Raising a 2-RDM bound without knowing the answer: 10 electrons in 8 orbitals of the molecule OC=[SiH2] with its O–C bond stretched to 2.65 Å

The molecule CH₄OSi (SMILES OC=[SiH2]), with its O–C bond stretched from 1.39 to 2.65 Å. Bond lengths in Å: C–Si 1.76. We keep 10 electrons in 8 localized RHF/6-31G* orbitals, and freeze the other 22. Filled in the mean field: 1 = sp(O), 2 = σ(C–Si), 3 = σ(O–C), 4 = p(O), 5 = π(C–Si). Empty: 6 = π*(C–Si), 7 = σ*(O–C), 8 = σ*(C–Si).

H = Σ h_pq E_pq + ½ Σ (pq|rs)(E_pq E_rs − δ_qr E_ps), where E_pq = a_p†a_q + b_p†b_q, and a and b annihilate up and down electrons. Our bounds are for this finite model, defined by these rounded integrals, with h_pq = h_qp, (pq|rs) = (qp|rs) = (rs|pq) and all others zero. Repulsion integrals under 10 were replaced by their mean field. All energies are in millihartree.
h11 = −4735, h22 = −3452, h33 = −3846, h44 = −4222, h55 = −2742, h66 = −2337, h77 = −3558, h88 = −2293, h12 = −5, h13 = −135, h17 = −89, h18 = −11, h23 = −90, h27 = 62, h28 = −352, h37 = −454, h38 = 100, h45 = −9, h46 = 36, h56 = −469, h78 = 120
(11|11) = 871, (11|22) = 172, (11|33) = 530, (11|44) = 727, (11|55) = 167, (11|66) = 152, (11|77) = 393, (11|88) = 155, (22|22) = 637, (22|33) = 275, (22|44) = 174, (22|55) = 445, (22|66) = 391, (22|77) = 412, (22|88) = 486, (33|33) = 484, (33|44) = 513, (33|55) = 247, (33|66) = 221, (33|77) = 429, (33|88) = 232, (44|44) = 771, (44|55) = 168, (44|66) = 152, (44|77) = 379, (44|88) = 156, (55|55) = 397, (55|66) = 362, (55|77) = 350, (55|88) = 373, (66|66) = 364, (66|77) = 311, (66|88) = 360, (77|77) = 512, (77|88) = 335, (88|88) = 428
(13|13) = 69, (14|14) = 118, (17|17) = 40, (23|23) = 19, (25|25) = 63, (26|26) = 21, (27|27) = 40, (28|28) = 98, (34|34) = 25, (37|37) = 178, (47|47) = 13, (56|56) = 109, (57|57) = 14, (58|58) = 23, (67|67) = 12, (68|68) = 27, (78|78) = 19
(11|13) = −10, (11|18) = 11, (11|23) = 18, (11|27) = −11, (11|28) = 17, (11|37) = 222, (11|38) = −34, (11|46) = −12, (11|56) = 32, (11|78) = −20, (22|13) = 10, (22|17) = 14, (22|23) = −19, (22|27) = 20, (22|28) = 95, (22|37) = −131, (22|38) = 19, (22|56) = 84, (22|78) = 13, (33|13) = 26, (33|17) = 19, (33|23) = 22, (33|27) = −19, (33|28) = 42, (33|37) = 98, (33|38) = −21, (33|56) = 61, (33|78) = −14, (44|23) = 18, (44|27) = −11, (44|28) = 16, (44|37) = 210, (44|38) = −32, (44|46) = −13, (44|56) = 30, (44|78) = −20, (55|13) = 10, (55|17) = 12, (55|28) = 54, (55|37) = −101, (55|38) = 11, (55|56) = 73, (55|78) = 11, (66|17) = 10, (66|28) = 31, (66|37) = −87, (66|38) = 13, (66|56) = 32, (77|13) = 19, (77|17) = 18, (77|23) = 20, (77|27) = −19, (77|28) = 98, (77|37) = −43, (77|56) = 118, (88|17) = 11, (88|23) = −15, (88|27) = 14, (88|28) = 48, (88|37) = −97, (88|38) = 18, (88|56) = 34, (88|78) = 10
(13|17) = 52, (23|27) = −26, (23|28) = 10, (23|56) = 11, (23|78) = −13, (25|26) = 18, (25|68) = 36, (26|58) = 19, (27|78) = 22, (28|37) = −43, (28|56) = 77, (34|47) = 18, (37|38) = −17, (37|56) = −48, (37|78) = −13, (57|67) = 12

We want a good lower bound on the energy E of the lowest singlet, and will compare with a trial state only at the end. The variational 2-RDM (two-electron reduced density matrix) lower bound, or bootstrap, is a semidefinite program. Its unknowns are the one- and two-body moments (expectation values), and it minimizes ⟨H⟩ under conditions that the true state meets. The moments that it finds, the minimizer, need not be those of any state. They can be taken real, and averaged over spin rotations and the changes of orbitals' signs that leave H unchanged. We start with the sum rules ⟨N⟩ = 10, ⟨E_pq N⟩ = 10⟨E_pq⟩ and ⟨S²⟩ = 0, and with ⟨O†O⟩ ≥ 0 for every O that removes two electrons (the P condition), adds two (Q) or moves one (G). At each step we try further conditions, going on to larger ones, up to a limit, if none gains much. We shortlist them by their results, and from that list keep the cheapest that gains at least half as much as the best.

For orbital 1, say, α1 = a1†a1, β1 = b1†b1, α1′ = 1 − α1, n1 = E11, m1 = 2 − n1, S1 is its spin, and z1, s1 and d1 project on zero, single and double occupation. Numbers are computed in floating point unless they are called proved. Proved bounds are rounded outwards. Unproved energies and gains can be off by 1 in their last digit, as we round them so that they add up. Working uses the printed numbers, an expectation value given without working uses the unrounded moments, and a 0 may be a small number rounded.

Step 1. P, Q and G give −21890.885. We show a few of the moments, rounded, in units of 10⁻⁴.
moment | meaning | minimizer
n7 | electrons in σ*(O–C) | 3509
m3 | holes in σ(O–C) | 3489
m5 | holes in π(C–Si) | 1431
m3n7 | holes in σ(O–C) times electrons in σ*(O–C) | 6389
m5n6 | holes in π(C–Si) times electrons in π*(C–Si) | 2440
n6n7 | electrons in π*(C–Si) times electrons in σ*(O–C) | 809
S3·S7 | spin correlation of σ(O–C) and σ*(O–C) | −330
S5·S6 | spin correlation of π(C–Si) and π*(C–Si) | −183
S6·S8 | spin correlation of π*(C–Si) and σ*(C–Si) | −88
E73² | a pair from σ(O–C) to σ*(O–C) | −6678
E65² | a pair from π(C–Si) to π*(C–Si) | −4170
E73E65 | electrons from σ(O–C) to σ*(O–C) and from π(C–Si) to π*(C–Si) | 1825

Erdahl's T1 condition is ⟨O†O + OO†⟩ ≥ 0 for any sum O of products of three annihilators. The three-body terms cancel. T2 is like T1, but for products of a creator followed by two annihilators. The negative eigenvalues of the whole T1 matrix, over spin orbitals, add up to −2591 in those units, with most weight on products of the orbitals 367 (12%), 258 (9%), 357 (8%) and 356 (8%). Those of T2 add up to −12988, led by 5†37 (5%), 7†56 (4%), 7†37 (4%) and 3†56 (4%).

To find the numbered tests, we scan thousands of simple inequalities at the minimizer, and pick a few that it breaks, favouring short ones with a large estimated gain.

(1) X = m5 − n6, or 2 less the electrons in π(C–Si) and π*(C–Si), takes integer values, so X² ≥ X.
⟨X⟩ = ⟨m5 − n6⟩ = 1431 − 1387 = 44
⟨X²⟩ = ⟨m5 + n6 + 2 z5 + 2 d6 − 2 m5n6⟩ = 1431 + 1387 + 2(537) + 2(497) − 2(2440) = 6
⟨½X(X − 1)⟩ = ½(6) − ½(44) = −19, which is impossible.

(2) This tests the amplitude for moving an electron from σ*(O–C) to σ*(C–Si) with the T2 operators u = b8†a6a8, v = b2†a2a6 and w = b7†a6a8, writing (u,v) for ⟨u†v + vu†⟩.
(u,u) = ⟨α6α8β8′ + α6′α8′β8⟩ = ⟨β8 + α6α8 − α6β8 − α8β8⟩ = 162 + 22 − 81 − 59 = 44
(v,v) = ⟨α2β2′α6 + α2′β2α6′⟩ = ⟨α2′ − α2′β2′ − α2′α6 + β2′α6⟩ = 121 − 67 − 29 + 50 = 75
(w,w) = ⟨α6β7′α8 + α6′β7α8′⟩ = ⟨β7 − α6β7 + α6α8 − β7α8⟩ = 1754 − 220 + 22 − 90 = 1466
(u,v) = ⟨a2†b8†b2a8⟩ = 41
(u,w) = ⟨b8†b7 − b8†b7α6 − b8†b7α8⟩ = −261 − 16 − 8 = −285
(v,w) = ⟨a8†b2†b7a2⟩ = 3
For O = 6u − 3v + w, (O,O) = 36(44) + 9(75) + 1466 − 36(41) + 12(−285) − 6(3) = −1189, which is impossible.

(3) The spin of σ(C–Si) can't pair fully with π(C–Si) and σ*(C–Si) at once. They have spin j ≤ 1, and its product with a spin ½ is at least −(j + 1)/2. So S2·(S5 + S8) ≥ −s2.
⟨s2 + S2·S5 + S2·S8⟩ = 107 + (−77) + (−61) = −31, which is impossible.

T2′ extends T2 by letting each of its two squares add its own single annihilators, on any of the same orbitals, to O. Braces limit O to some orbitals. Three sets in braces give the orbitals for each of O's three factors. Doublet or quartet limits O to that spin. We can ask that a few orbitals have a positive reduced density matrix, with only the electron numbers and spins that the other orbitals can complete. Its higher moments are new unknowns, shared with any other condition on those orbitals. A triangle inequality says that the probabilities of an occupation pattern on three spin orbitals and of its opposite have a nonnegative sum.
A condition's cost is its number of Lagrange multipliers: one for an equation or inequality, and r(r + 1)/2 for each spin block with r rows, which makes 6304 for P, Q and G. Its least eigenvalue is that of its matrix at the current minimizer, in the moments' units, with a row for each distinct product of operators. Its gain is the rise in the bound when we add it and solve again. A density matrix has a row for each allowed state. Higher moments are chosen to make the least eigenvalue as large as possible, even where kept conditions share them.
To search for good orbitals for a type of condition, we estimate the gains of many choices, solve with up to three of the most promising, and list the best. Other candidates may just take the orbitals of a numbered test. In all we solve with 16 conditions, and list 12.
condition | cost | least eigenvalue | gain
(3) alone | 1 | – | 0.193
(1) alone | 1 | – | 0.032
(2) with any coefficients | 6 | −28 | 0.419
density matrix of {5,6} | 15 | −2.3 | 0.033
T2 on {2,7,8}†{6}{2,8} | 99 | −30 | 0.485
density matrix of {3,5,6} | 105 | −8.6 | 0.447
(3) for every choice of orbitals | 168 | – | 0.193
quartet T1 on {2,3,5,6,7,8} | 210 | −25 | 0.575
doublet T1 on {2,6}{5,7}{2,5,7,8} | 253 | −44 | 0.520
T2′ on {3,5,6,7}†{3,5}{5,6} | 744 | −160 | 0.535
quartet T2 on {3,5,7,8}†{3,5,6,7}{5,6,7,8} | 820 | −138 | 1.107
all triangle inequalities | 1120 | −7.4 | 0.021
We keep quartet T1 on {2,3,5,6,7,8}, and the bound rises to −21890.310.

Step 2. From here on we mostly pick moments that have changed a lot, or that a test below depends on.
moment | meaning | last minimizer | minimizer
m3n6 | holes in σ(O–C) times electrons in π*(C–Si) | 760 | 650
S2·S6 | spin correlation of σ(C–Si) and π*(C–Si) | 32 | 45
S5·S7 | spin correlation of π(C–Si) and σ*(O–C) | 6 | 25
S6·S8 | spin correlation of π*(C–Si) and σ*(C–Si) | −88 | −67
E63E75 | electrons from σ(O–C) to π*(C–Si) and from π(C–Si) to σ*(O–C) | 294 | 149

The negative eigenvalues of T1 add up to −2318, led by 357 (10%), 367 (9%), 567 (8%) and 356 (7%). Those of T2 add up to −12612, led by 3†56 (5%), 5†37 (4%), 7†56 (4%) and 7†37 (4%).

(4) The spin of π*(C–Si) can couple to σ(C–Si) only while that holds one electron, and S2·S6 is −¾ in a singlet and ¼ in a triplet. So S2·S6 ≤ ¼ s2.
⟨¼ s2 − S2·S6⟩ = ¼(109) − 45 = −17.75, which is impossible.

(5) This tests the amplitude for moving an electron from π(C–Si) to π*(C–Si) with the T2 operators u = b3†a5a6, v = b6†a3a6 and w = b5†a3a6.
(u,u) = ⟨β3′α5α6 + β3α5′α6′⟩ = ⟨α5′ − β3′α5′ + β3′α6 − α5′α6⟩ = 691 − 177 + 167 − 673 = 8
(v,v) = ⟨α3α6β6′ + α3′α6′β6⟩ = ⟨α6 − α3′α6 + α3′β6 − α6β6⟩ = 685 − 157 + 167 − 532 = 163
(w,w) = ⟨α3β5′α6 + α3′β5α6′⟩ = ⟨α3′ − α3′β5′ − α3′α6 + β5′α6⟩ = 1739 − 177 − 157 + 551 = 1956
(u,v) = ⟨−a5†b6†b3a3⟩ = −35
(u,w) = ⟨−a5†b5†b3a3⟩ = −176
(v,w) = ⟨b6†b5α3′ − b6†b5α6⟩ = −280 − 195 = −475
For O = 4u + 3v + w, (O,O) = 16(8) + 9(163) + 1956 + 24(−35) + 8(−176) + 6(−475) = −1547, which is impossible.

We solve with 15 conditions, and list 10.
condition | cost | least eigenvalue | gain
(4) alone | 1 | – | 0.080
(5) with any coefficients | 6 | −60 | 0.167
(4) for every choice of orbitals | 56 | – | 0.080
quartet T1 on {1,2,3,5,6,7,8} | 630 | −1.2 | 0.011
quartet T2 on {3,5,7,8}†{3,5,6,7}{5,6,7,8} | 820 | −126 | 0.953
density matrix of {2,3,7,8} | 902 | −1.5 | 1.658
T2′ on {3,5,6}†{3,6}{3,5,7} | 981 | −165 | 0.676
T1 on {7,8}{2,3,7,8}{2,3,5,6,8} | 1008 | −109 | 1.554
doublet T1 on {2,7}{3,6,7,8}{2,3,5,7,8} | 1035 | −97 | 1.715
all triangle inequalities | 1120 | −0.67 | 0.001
We keep quartet T2 on {3,5,7,8}†{3,5,6,7}{5,6,7,8}, and the bound rises to −21889.357.

Step 3.
moment | meaning | last minimizer | minimizer
n6 | electrons in π*(C–Si) | 1370 | 1344
z5 | π(C–Si) empty | 541 | 503
m3m5 | holes in σ(O–C) times holes in π(C–Si) | 665 | 329
m3n6 | holes in σ(O–C) times electrons in π*(C–Si) | 650 | 318
E53E76 | electrons from σ(O–C) to π(C–Si) and from π*(C–Si) to σ*(O–C) | 1213 | 861

The negative eigenvalues of T1 add up to −1071, led by 377 (7%), 367 (6%), 337 (6%) and 268 (5%). Those of T2 add up to −6686, led by 3†37 (4%), 7†37 (4%), 3†26 (3%) and 7†28 (3%).

(6) X = α5′ + β5′ − α6 takes integer values, so X(X − 1) ≥ 0.
⟨½X(X − 1)⟩ = ⟨α6 + α5′β5′ − α5′α6 − β5′α6⟩ = 672 + 503 − 657 − 527 = −9, which is impossible.

The stability condition is ⟨[O†, [H, O]]⟩ ≥ 0 for every combination O of the E_pq, which keeps N and S and so can't lower the energy.
We solve with 14 conditions, and list 9.
condition | cost | least eigenvalue | gain
(6) alone | 1 | – | 0.027
(6) for every choice of orbitals | 56 | – | 0.027
quartet T2 on {2,3,7,8} | 300 | −34 | 0.546
quartet T1 on {2,3,4,5,6,7,8} | 630 | −3.7 | 0.005
T1 on {2,3,5,7,8} | 875 | −38 | 0.853
doublet T1 on {2,7}{3,6,7,8}{2,3,5,7,8} | 1035 | −34 | 1.146
doublet T1 on {2,5,8}{2,6,7}{2,3,5,7,8} | 1275 | −33 | 1.407
T1 on {2,3,7}{5,7,8}{2,5,6,8} | 1396 | −33 | 1.349
stability condition | 2080 | – | 0.000
We keep T1 on {2,3,5,7,8}, and the bound rises to −21888.504.

Step 4.
moment | meaning | last minimizer | minimizer
m2 | holes in σ(C–Si) | 244 | 227
n6 | electrons in π*(C–Si) | 1344 | 1324
m2n7 | holes in σ(C–Si) times electrons in σ*(O–C) | 259 | 196
S6·S7 | spin correlation of π*(C–Si) and σ*(O–C) | −46 | −28
E85² | a pair from π(C–Si) to σ*(C–Si) | −340 | −513

The negative eigenvalues of T1 add up to −889, led by 367 (9%), 268 (6%), 377 (6%) and 567 (6%). Those of T2 add up to −5618, led by 3†37 (4%), 7†37 (4%), 6†56 (3%) and 7†56 (2%).

(7) This tests the amplitude for moving an electron from π(C–Si) to π*(C–Si) with the T2 operators u = b2†a2a5, v = b6†a5a6 and w = b2†a2a6.
(u,u) = ⟨α2β2′α5 + α2′β2α5′⟩ = ⟨β2′ − α2′β2′ + α2′α5′ − β2′α5′⟩ = 114 − 59 + 14 − 55 = 14
(v,v) = ⟨α5α6β6′ + α5′α6′β6⟩ = ⟨α6 − α5′α6 + α5′β6 − α6β6⟩ = 662 − 645 + 512 − 516 = 13
(w,w) = ⟨α2β2′α6 + α2′β2α6′⟩ = ⟨α2′ − α2′β2′ − α2′α6 + β2′α6⟩ = 114 − 59 − 30 + 56 = 81
(u,v) = ⟨a2†b6†b2a6⟩ = −26
(u,w) = ⟨−a6†a5α2′ + a6†a5β2′⟩ = −2 + 17 = 15
(v,w) = ⟨−a2†b6†b2a5⟩ = 15
For O = 3u + 3v − w, (O,O) = 9(14) + 9(13) + 81 + 18(−26) − 6(15) − 6(15) = −324, which is impossible.

We solve with 11 conditions, and list 8.
condition | cost | least eigenvalue | gain
(7) for every choice of orbitals | 336 | – | 0.116
T2 on {2,5,6} | 423 | −18 | 0.134
density matrix of {2,3,7,8} | 902 | −0.71 | 0.655
T1 on {5,8}{2,6,7,8}{2,3,5,7,8} | 1171 | −25 | 0.620
doublet T1 on {2,5,8}{2,6,7}{2,3,5,7,8} | 1275 | −26 | 0.789
quartet T1 | 1596 | −3.2 | 0.014
T2′ on {2,3,5,6,7,8}†{5}{2,3,5,6} | 1656 | −22 | 0.236
doublet T1 on {5,6,8}{2,3,6,7,8}{3,5,6,7,8} | 1770 | −36 | 0.883
We keep the density matrix of {2,3,7,8}, and the bound rises to −21887.849.

Step 5.
moment | meaning | last minimizer | minimizer
m2 | holes in σ(C–Si) | 227 | 221
m2m3 | holes in σ(C–Si) times holes in σ(O–C) | 146 | 70
m5n8 | holes in π(C–Si) times electrons in σ*(C–Si) | 162 | 155
S4·S5 | spin correlation of p(O) and π(C–Si) | −21 | −7
E73E65 | electrons from σ(O–C) to σ*(O–C) and from π(C–Si) to π*(C–Si) | 1469 | 1500

The negative eigenvalues of T1 add up to −588, led by 367 (9%), 268 (7%), 377 (6%) and 556 (6%). Those of T2 add up to −4044, led by 3†37 (5%), 7†37 (4%), 6†56 (3%) and 3†56 (3%).

(8) This tests the amplitude for moving two electrons from π(C–Si) and π*(C–Si) to σ(C–Si) and σ*(C–Si) with the T2 operators u = b5†a2a8, v = b2†a2a6 and w = b2†a5a8.
(u,u) = ⟨α2β5′α8 + α2′β5α8′⟩ = ⟨α2′ − α2′β5′ − α2′α8 + β5′α8⟩ = 110 − 55 − 95 + 46 = 6
(v,v) = ⟨α2β2′α6 + α2′β2α6′⟩ = ⟨α2′ − α2′β2′ − α2′α6 + β2′α6⟩ = 110 − 50 − 29 + 52 = 83
(w,w) = ⟨β2′α5α8 + β2α5′α8′⟩ = ⟨α5′ − β2′α5′ + β2′α8 − α5′α8⟩ = 669 − 55 + 52 − 31 = 635
(u,v) = ⟨−a8†b2†b5a6⟩ = 28
(u,w) = ⟨−a5†b5†b2a2⟩ = −48
(v,w) = ⟨a5†a8†a6a2⟩ = −204
For O = 9u − 5v − w, (O,O) = 81(6) + 25(83) + 635 − 90(28) − 18(−48) + 10(−204) = −500, which is impossible.

We solve with 11 conditions, and list 8.
condition | cost | least eigenvalue | gain
(8) with any coefficients | 6 | −4.7 | 0.040
quartet T1 on {2,3,4,5,6,7,8} | 630 | −3.2 | 0.005
T1 on {2,5,6,7,8} | 875 | −18 | 0.376
density matrix of {2,5,6,8} | 902 | −0.49 | 0.603
all triangle inequalities | 1120 | 1.2 | 0.000
quartet T2 on {2,3,5,7,8}†{2,6,7,8}{5,6,7,8} | 1275 | −12 | 0.516
doublet T1 on {5,6,8}{2,3,6,7,8}{3,5,6,7,8} | 1770 | −26 | 0.625
stability condition | 2080 | – | 0.000
We keep T1 on {2,5,6,7,8}, and the bound rises to −21887.473.

Step 6.
moment | meaning | last minimizer | minimizer
d6 | π*(C–Si) doubly occupied | 510 | 483
m2n8 | holes in σ(C–Si) times electrons in σ*(C–Si) | 295 | 282
S2·S8 | spin correlation of σ(C–Si) and σ*(C–Si) | −64 | −67
S4·S6 | spin correlation of p(O) and π*(C–Si) | −13 | −25
E82E65 | electrons from σ(C–Si) to σ*(C–Si) and from π(C–Si) to π*(C–Si) | −1619 | −1665

The negative eigenvalues of T1 add up to −438, led by 367 (10%), 468 (9%), 377 (6%) and 268 (6%). Those of T2 add up to −3358, led by 3†37 (6%), 7†37 (5%), 3†36 (3%) and 3†35 (3%).

(9) This tests the amplitude for moving a pair from σ(C–Si) to σ*(C–Si) with the T2 operators u = b2†b4a8, v = a4†a2a8, w = b5†b4a6 and x = b8†a2b4.
(u,u) = ⟨β2′β4α8 + β2β4′α8′⟩ = ⟨β4′ − β2′β4′ + β2′α8 − β4′α8⟩ = 42
(v,v) = ⟨α2α4′α8 + α2′α4α8′⟩ = ⟨α2′ − α2′α4′ − α2′α8 + α4′α8⟩ = 8
(w,w) = ⟨β4β5′α6 + β4′β5α6′⟩ = ⟨β4′ − β4′β5′ − β4′α6 + β5′α6⟩ = 512
(x,x) = ⟨α2β4β8′ + α2′β4′β8⟩ = ⟨1 − α2′ − β4′ − β8 + α2′β4′ + α2′β8 + β4′β8⟩ = 9781
(u,v) = ⟨a4†b4†b2a2⟩ = 3
(u,w) = ⟨−a8†b5†b2a6⟩ = 94
(u,x) = ⟨a8†b8†b2a2⟩ = −577
(v,w) = 0
(v,x) = ⟨a8†b8†b4a4⟩ = 4
(w,x) = ⟨a6†b8†b5a2⟩ = −328
For O = 19u − 5v − 3w + x, (O,O) = 361(42) + 25(8) + 9(512) + 9781 − 190(3) − 114(94) + 38(−577) + 30(0) − 10(4) − 6(−328) = −1533, which is impossible.

We solve with 8 conditions, and list 5.
condition | cost | least eigenvalue | gain
(9) alone | 1 | – | 0.008
density matrix of {3,5,6,7} | 902 | −0.82 | 0.681
doublet T1 on {5,6,8}{2,3,6,7,8}{3,5,6,7,8} | 1770 | −19 | 0.345
doublet T1 on {5,7,8}{2,6,7,8}{2,3,4,5,8} | 2775 | −15 | 0.374
quartet T2 on {2,3,5,6,7}†{2,5,6,7,8}{3,5,6,7,8} | 2850 | −17 | 0.543
We keep the density matrix of {3,5,6,7}, and the bound rises to −21886.792.

Step 7.
moment | meaning | last minimizer | minimizer
m3m5 | holes in σ(O–C) times holes in π(C–Si) | 335 | 488
m3n6 | holes in σ(O–C) times electrons in π*(C–Si) | 335 | 494
m5n7 | holes in π(C–Si) times electrons in σ*(O–C) | 394 | 531
n6n7 | electrons in π*(C–Si) times electrons in σ*(O–C) | 392 | 540
E53E76 | electrons from σ(O–C) to π(C–Si) and from π*(C–Si) to σ*(O–C) | 814 | 572

The negative eigenvalues of T1 add up to −287, led by 468 (11%), 367 (7%), 568 (6%) and 268 (6%). Those of T2 add up to −2312, led by 7†37 (5%), 3†37 (4%), 3†36 (3%) and 6†56 (2%).

We solve with 9 conditions, and list 6.
condition | cost | least eigenvalue | gain
T1 on {1,2,3,7,8} | 875 | −5.3 | 0.026
density matrix of {2,5,6,8} | 902 | −0.15 | 0.343
all triangle inequalities | 1120 | 2.1 | 0.000
T1 on {2,6,8}{5,6,7,8}{2,3,5,7,8} | 1901 | −12 | 0.395
stability condition | 2080 | – | 0.000
quartet T2 on {2,3,5,6,7}†{2,5,6,7,8}{3,5,6,7,8} | 2850 | −14 | 0.333
We keep the density matrix of {2,5,6,8}, and the bound rises to −21886.449.

We stop here, as the conditions' gains have become small next to their total so far.

How much is still missing? The bound has risen by 4.436, while the sum of T2's negative eigenvalues, in units of 10⁻³, has gone from −1299 to −211. But that sum can't see what T2 itself misses, so a small one doesn't mean a small gap. To know, we need an upper bound.
A configuration lists the number of electrons in each orbital. The upper bound comes from a trial state, here the lowest singlet eigenvector, at −21883.404. Its main configurations, with their weights rounded down, are 22222000 74.1%, 22022020 12.6%, 22122010 3.8%, 22220200 3.6%, 22221100 0.79%, 21221101 0.70%. So the gap was 7.481 and is now 3.045, with 59% of it closed.

These seven additions cost 5486. Leaving out each addition in turn would lose 0.058, 0.031, 0.003, 0.987, 0.019, 0.723 and 0.343. For comparison, P, Q and G would leave 3.374 with all of T1 at a cost of 15792, or 0.519 with all of T2′ at a cost of 164856.

For the conditions that we kept, the Lagrange multipliers write H as a constant plus terms with nonnegative expectation values (a sum-of-squares certificate, too long to print). Rounding them and the trial state, checking in exact arithmetic and rounding the result outwards proves −21886.450 ≤ E ≤ −21883.403.
Evaluating the certificate in the trial state shows where the remaining gap is, rounded so as to add up: 0.003 in P, 0.189 in Q, 1.456 in G, 0.083 in quartet T1 on {2,3,5,6,7,8}, 0.069 in quartet T2 on {3,5,7,8}†{3,5,6,7}{5,6,7,8}, 0.028 in T1 on {2,3,5,7,8}, 0.371 in the density matrix of {2,3,7,8}, 0.027 in T1 on {2,5,6,7,8}, 0.524 in the density matrix of {3,5,6,7} and 0.295 in the density matrix of {2,5,6,8}.